Intermediate Hamiltonians for the Pöschl–Teller well

In the continuum in three dimensions, H = −∇² + V(r) (ħ = 1, mass ½), with V(r) = −12 sech²(r). Bound the lowest level E with ℓ = 0 and with ℓ = 1, by splitting off a solvable Coulomb Hamiltonian H₀ and projecting the rest on N functions. Errors, in brackets, are relative to the binding energy.

Bounds are rounded outwards (lower ones down, upper ones up), and the Sturmians' κ and Z in the safe direction. Errors come from the printed numbers.

Write H = H₀ + W with W > 0. By Cauchy–Schwarz, W ≥ Σ|i⟩(B⁻¹)ᵢⱼ⟨j| for any N functions, where Bᵢⱼ = ⟨i|1/W|j⟩. Bazley takes H₀'s lowest eigenstates, so the levels are bounded below by those of an N×N matrix, but capped at the first level of H₀ that is left out. Ritz's upper bound uses ⟨i|W|j⟩ in place of B⁻¹. Integrals and eigenvalues are enclosed in interval arithmetic, and errors are measured from the middle of a validated node count's interval. The tables give that matrix's lowest eigenvalue, the cap, and the resulting bounds.

For ℓ = 0, −4.000001 < E < −3.999999. The base potential −5.7/r leaves W = 5.7/r − 12 sech²(r). H₀'s levels begin −8.1225, −2.030625 and −0.9025, and its first two reduced radial functions are r e^(−57r/20) and (1 − 57r/40)r e^(−57r/40). In the first, ⟨1/W⟩ ≈ 0.747808, whose inverse 1.33724 replaces ⟨W⟩ ≈ 7.16725. For N = 2, with normalized functions, B ≈ [[0.747808, −0.141251], [−0.141251, 0.585780]] and B⁻¹ ≈ [[1.40106, 0.337841], [0.337841, 1.78859]].
N | matrix's lowest | cap | lower | Ritz
1 | −6.785 | −2.030625 | −6.79 (70%) | −0.95 (76%)
2 | −6.739 | −0.9025 | −6.74 (69%) | −2.42 (40%)
3 | −6.723 | −3249/6400 | −6.73 (68%) | −2.57 (36%)
4 | −6.716 | −0.3249 | −6.72 (68%) | −2.62 (35%)
6 | −6.711 | −0.165765 | −6.72 (68%) | −2.66 (34%)

The deeper base −28/r, tuned for N = 6, has the levels −196, −49 and −196/9. In its lowest state, ⟨1/W⟩ ≈ 0.004069928, whose inverse 245.705 replaces ⟨W⟩ ≈ 380.179. For N = 2, with normalized functions, B ≈ [[0.004069928, −0.001660560], [−0.001660560, 0.01819843]] and B⁻¹ ≈ [[255.206, 23.2869], [23.2869, 57.0747]].
N | matrix's lowest | cap | lower | Ritz
1 | 49.70 | −49 | −49.0 (1130%) | 185 (4730%)
2 | −0.941 | −196/9 | −21.8 (445%) | 2.19 (155%)
3 | −4.0679 | −49/4 | −12.25 (206%) | −3.86 (3.5%)
4 | −4.0996 | −7.84 | −7.84 (96%) | −3.938 (1.6%)
6 | −4.0996 | −4 | −4.100 (2.5%) | −3.939 (1.5%)
The cap sets the lower bound on E at N = 1, 2, 3 and 4.

Bound Coulomb states are not complete, but the Sturmians Sₙ, which are r e^(−κr) times Laguerre polynomials orthonormal in the weight 1/r, are. With a base −Z/r, they make H₀ + κ² diagonal, with entries 2κ(n + 1) − Z for n = 0, 1, …. Projecting W on Sₙ/r then proves E ≥ −κ² if that diagonal plus B⁻¹ is positive, and no omitted entry is negative. Any Z ≥ 5.4 keeps W positive, and Z is taken about as large as the omitted entries allow. The Ritz column uses its own κ, at which −κ² is its result. For N = 1, κ = 2.053 and Z = 8.1 give the entries −3.994 and 0.112, and B⁻¹ ≈ 3.99604 lifts the first to 0.0020. For N = 2, κ = 2.0042 and Z = 12 give the entries −7.9916, −3.9832 and 0.0252. Then B ≈ [[0.12411752, −0.011695248], [−0.011695248, 0.11571273]], and the sum [[0.142749, 0.822150], [0.822150, 4.74199]] has determinant 0.00098.
N | κ | Z | lower | Sturmian Ritz | time
1 | 2.053 | 8.1 | −4.22 (5.5%) | −3.57 (11%) | 0.1 s
2 | 2.0042 | 12 | −4.017 (0.43%) | −3.76 (6.0%) | 0.3 s
3 | 2.0011 | 16 | −4.0045 (0.11%) | −3.976 (0.60%) | 0.5 s
4 | 2.00045 | 20 | −4.0019 (0.048%) | −3.9944 (0.14%) | 0.7 s
6 | 2.000026 | 28 | −4.00011 (0.0028%) | −3.9978 (0.055%) | 1.2 s
From below, two Sturmians beat the best result with six bound states.

For ℓ = 1, −0.5432 < E < −0.5431. With the base −5.7/r, H₀'s levels begin −2.030625, −0.9025 and −3249/6400, and its first two reduced radial functions are r²e^(−57r/40) and (1 − 19r/40)r²e^(−19r/20). In the first, ⟨1/W⟩ ≈ 0.817600, whose inverse 1.22309 replaces ⟨W⟩ ≈ 1.55408. For N = 2, with normalized functions, B ≈ [[0.817600, 0.111201], [0.111201, 0.887554]] and B⁻¹ ≈ [[1.24430, −0.155897], [−0.155897, 1.14622]].
N | matrix's lowest | cap | lower | Ritz
1 | −0.8075 | −0.9025 | −0.903 (66%) | −0.476 (12%)
2 | −0.8094 | −3249/6400 | −0.810 (49%) | −0.484 (11%)
3 | −0.8072 | −0.3249 | −0.808 (49%) | −0.489 (10%)
4 | −0.8055 | −0.225625 | −0.806 (48%) | −0.491 (9.6%)
6 | −0.8037 | −0.126914 | −0.804 (48%) | −0.494 (9.0%)
The cap sets the lower bound on E at N = 1.

The deeper base −12/r, tuned for N = 6, has the levels −9, −4 and −9/4. In its lowest state, ⟨1/W⟩ ≈ 0.1127863, whose inverse 8.86633 replaces ⟨W⟩ ≈ 11.2759. For N = 2, with normalized functions, B ≈ [[0.1127863, −0.02631375], [−0.02631375, 0.1979407]] and B⁻¹ ≈ [[9.15012, 1.21639], [1.21639, 5.21372]].
N | matrix's lowest | cap | lower | Ritz
1 | −0.1337 | −4 | −4.00 (636%) | 2.28 (520%)
2 | −0.6456 | −9/4 | −2.25 (314%) | −0.376 (31%)
3 | −0.6462 | −1.44 | −1.440 (165%) | −0.379 (30%)
4 | −0.6471 | −1 | −1.000 (84%) | −0.394 (27%)
6 | −0.6473 | −9/16 | −0.648 (19%) | −0.404 (26%)
The cap sets the lower bound on E at N = 1, 2, 3 and 4.

With Sturmians, the entries are 2κ(n + 2) − Z. For N = 1, κ = 0.972 and Z = 5.77 give the entries −1.882 and 0.062, and B⁻¹ ≈ 1.88288 lifts the first to 0.00088. For N = 2, κ = 0.832 and Z = 6.64 give the entries −3.312, −1.648 and 0.016. Then B ≈ [[0.2627951, 0.1124072], [0.1124072, 0.2832348]], and the sum [[1.27128, −1.81897], [−1.81897, 2.60453]] has determinant 0.0024.
N | κ | Z | lower | Sturmian Ritz | time
1 | 0.972 | 5.77 | −0.945 (74%) | none found | 90 ms
2 | 0.832 | 6.64 | −0.693 (28%) | none found | 0.2 s
3 | 0.782 | 7.8 | −0.612 (13%) | none found | 0.4 s
4 | 0.763 | 9.1 | −0.583 (7.3%) | none found | 0.4 s
6 | 0.748 | 11.9 | −0.560 (3.1%) | −0.516 (5.0%) | 1.2 s
From below, three Sturmians beat the best result with six bound states.